Delsarte–Yudin and Cohn–Woo three-point bounds for 38 particles on the sphere S¹⁵ with the Yukawa repulsion exp(−r)/r

N = 38 classical particles lie on the unit sphere in ℝ¹⁶, and r is the chord between two. The energy E sums exp(−r)/r over all 703 pairs, and E₀ is its minimum.

Bounds are rounded outwards (lower ones down, upper ones up). The percentages that pairs and triples leave or close come from the printed bounds.

Write exp(−r)/r as f(t), with t = x·y = 1 − r²/2. The zonal polynomials of S¹⁵ are P₁ = t, P₂ = (16t² − 1)/15, P₃ = (6t³ − t)/5, P₄ = (120t⁴ − 36t² + 1)/85, … By the addition theorem, each structure factor S_k = 1 + (1/19) Σ_pairs P_k(t) is a sum of squares. For h = Σ c_k P_k,
E = 722 c₀ − 19 h(1) + Σ_pairs (f − h) + 19 Σ_(k≥1) c_k S_k,
so E₀ ≥ 722 c₀ − 19 h(1) if h ≤ f and c₁, c₂, … ≥ 0.

Where should h touch f? The uniform moments are ⟨t^j⟩ = 0, 1/16, 0, 1/96, … If S₁ to S_m vanished, a particle's 37 partners would have Σ t^j = 38⟨t^j⟩ − 1 = −1, 11/8, −1, −29/48, … up to j = m. Rule m, the Gauss or Radau quadrature for these sums, puts w partners at each root t of a polynomial. As f's derivatives are nonnegative, its Hermite interpolant there is an h ≤ f. Each has c_k ≥ 0, and proves E₀ ≥ 19 Σ w f. The last column is the rule's own 1 + Σ w P_(m+1)(t), which no real configuration can make negative. All entries are calculated from the unrounded t and w.
m | polynomial | t (w) | f(t) | lower bound | S_(m+1)
1 | 37t + 1 | −1/37 (37) | 0.1664 | 117.00 | −1.4
2 | (t + 1)(96t − 1) | −1 (1.37), 0.010 (35.63) | 0.06767, 0.1741 | 119.614 | −0.45
3 | 56t² + 40t − 1 | −0.738 (2.48), 0.024 (34.52) | 0.08310, 0.1770 | 120.028 | 1.9
At m = 4, the rule has a root outside (−1, 1). Rule 3 has S₅ = 0.78, S₆ = 1.0, S₇ = 0.95, S₈ = 1.0, S₉ = 1.0, and nothing negative up to k = 16, so by duality those degrees add nothing.

For an explicit h of degree 3, round the nodes to −0.7, −0.7, 0, 0 (doubled where h is tangent). Calculated unrounded and shown to 6 decimals, f's divided differences are
order 0: 0.085795, 0.085795, 0.171909, 0.171909
order 1: 0.071763, 0.123021, 0.207513
order 2: 0.073226, 0.120703
order 3: 0.067824
h = 0.085795 + 0.071763(t + 0.7) + 0.073226(t + 0.7)² + 0.067824(t + 0.7)²t
= 0.171909 + 0.207513t + 0.16818t² + 0.067824t³
= 0.182421 + 0.218817 P₁ + 0.157669 P₂ + 0.05652 P₃.
Here f − h = (t + 0.7)²t² f⁽⁴⁾(ξ)/24 ≥ 0, h(1) = 0.61543 and E₀ ≥ 120.01.

Could real particles follow rule 3? Call its shells A, B. The polynomials ℓ_a = Σ ℓ_ak P_k that are 1 on shell a and 0 on the others are 0.0317 − 1.3112 P₁, 0.9683 + 1.3112 P₁. Sums of their products would be uniform averages, so a pair in shell c, at t, would carry 38 Σ ℓ_ak ℓ_bk P_k(t)/n_k − ℓ_a(1)δ_bc − ℓ_b(1)δ_ac triangles with the other sides a and b, where n_k = 1, 16 counts harmonics. The table uses the unrounded t and ℓ.
ab on c | Gram determinant | count
AA on A | −1.441 | −0.418
AB on A | −0.065 | 1.903
BB on A | 0.453 | 32.613
AA on B | −0.065 | 0.137
AB on B | 0.453 | 2.347
BB on B | 0.998 | 31.168
The count is negative for AA on A. The count is positive, although a negative determinant forbids the triangle, for AB on A and AA on B. About one particle, each of its B partners would see others at azimuthal cosines −0.739 (×2.347), 0.024 (×31.168), so (from the unrounded values) their structure factors on S¹⁴ would start 0, 0, 0.06, 1.87, 0.81, 0.98.

For three distinct particles x, y, z let u = x·y, v = x·z, p = y·z − uv and q = (1 − u²)(1 − v²). The zonal polynomials of the azimuths about x become Q₀ = 1, Q₁ = p, Q₂ = (15p² − q)/14, Q₃ = (17p³ − 3pq)/14, Q₄ = (323p⁴ − 102p²q + 3q²)/224, Q₅ = (399p⁵ − 190p³q + 15pq²)/224, … Averaged over triples, M_k[i, j] = 36⟨u^i v^j Q_k⟩ + ⟨u^(i+j) (1 − u²)^k⟩ is positive semidefinite, by the same addition theorem, and the Gram determinant requires q ≥ p². A semidefinite program adds this up to total degree D, and interval arithmetic verifies its bound.
D | moments | nearest shells t (w) with w > 0.06, uncertified | lower bound | seconds
6 | 22 | −1 (0.3), −0.69 (2.3), 0.02 (34.2), 0.26 (0.3) | 120.075 | 0.5
8 | 40 | −1 (0.1), −0.83 (1.6), −0.2 (4), 0.04 (31.3), 0.52 (0.1) | 120.201 | 0.7
10 | 66 | −1 (0.5), −0.77 (1.1), −0.32 (0.7), −0.02 (27), 0.14 (7.7) | 120.2434 | 2.2
12 | 101 | …, −0.92 (0.3), −0.71 (1.1), −0.15 (2.6), 0.01 (29.6), 0.21 (3) | 120.2651 | 5.5
14 | 146 | …, −0.72 (1.5), −0.32 (0.1), −0.0007 (32.3), 0.11 (0.5), 0.25 (2.2) | 120.2678 | 11
16 | 203 | …, −0.72 (1.5), −0.41 (0.1), −0.06 (2.2), 0.004 (30.6), 0.24 (2.2) | 120.2682 | 32

The best of 1000 numerical descents has, numerically, 4 kinds of site (16 + 10 + 8 + 4), with t from −1 to 0.309. Its verified energy gives 120.2682 ≤ E₀ ≤ 120.3074. Random positions average 131.20, so the correlation energy (the amount that the upper bound saves) is 10.89. Pairs alone leave 2.6% of the correlation energy. Triples close 16.8% of that at D = 6, 61.9% at D = 8, 77.1% at D = 10, 84.9% at D = 12, 85.8% at D = 14 and 86.0% at D = 16, leaving 0.36%.

At D = 8 the gain over pairs (uncertified) falls to 50% without M₀, 24% without M₁ and 61% without M₂. It stays above 95% without any one of q ≥ p², M₃ and M₄. At D = 16, S₁ to S₅ are 0, 0.0063, 0.020, 2.1, 0.43 in the relaxed optimum (where 0 means under 10⁻⁴) and 0, 0.0024, 0, 2.2, 0.14 in the trial. On the trial, the certificate's slack comes from penalized triangles (33%), M₃ (30%), M₂ (27%), M₀ (7%) and smaller terms (3%). No pair's slack can exceed the gap, so interval bounds on it show that a ground state has every r ≥ 0.4.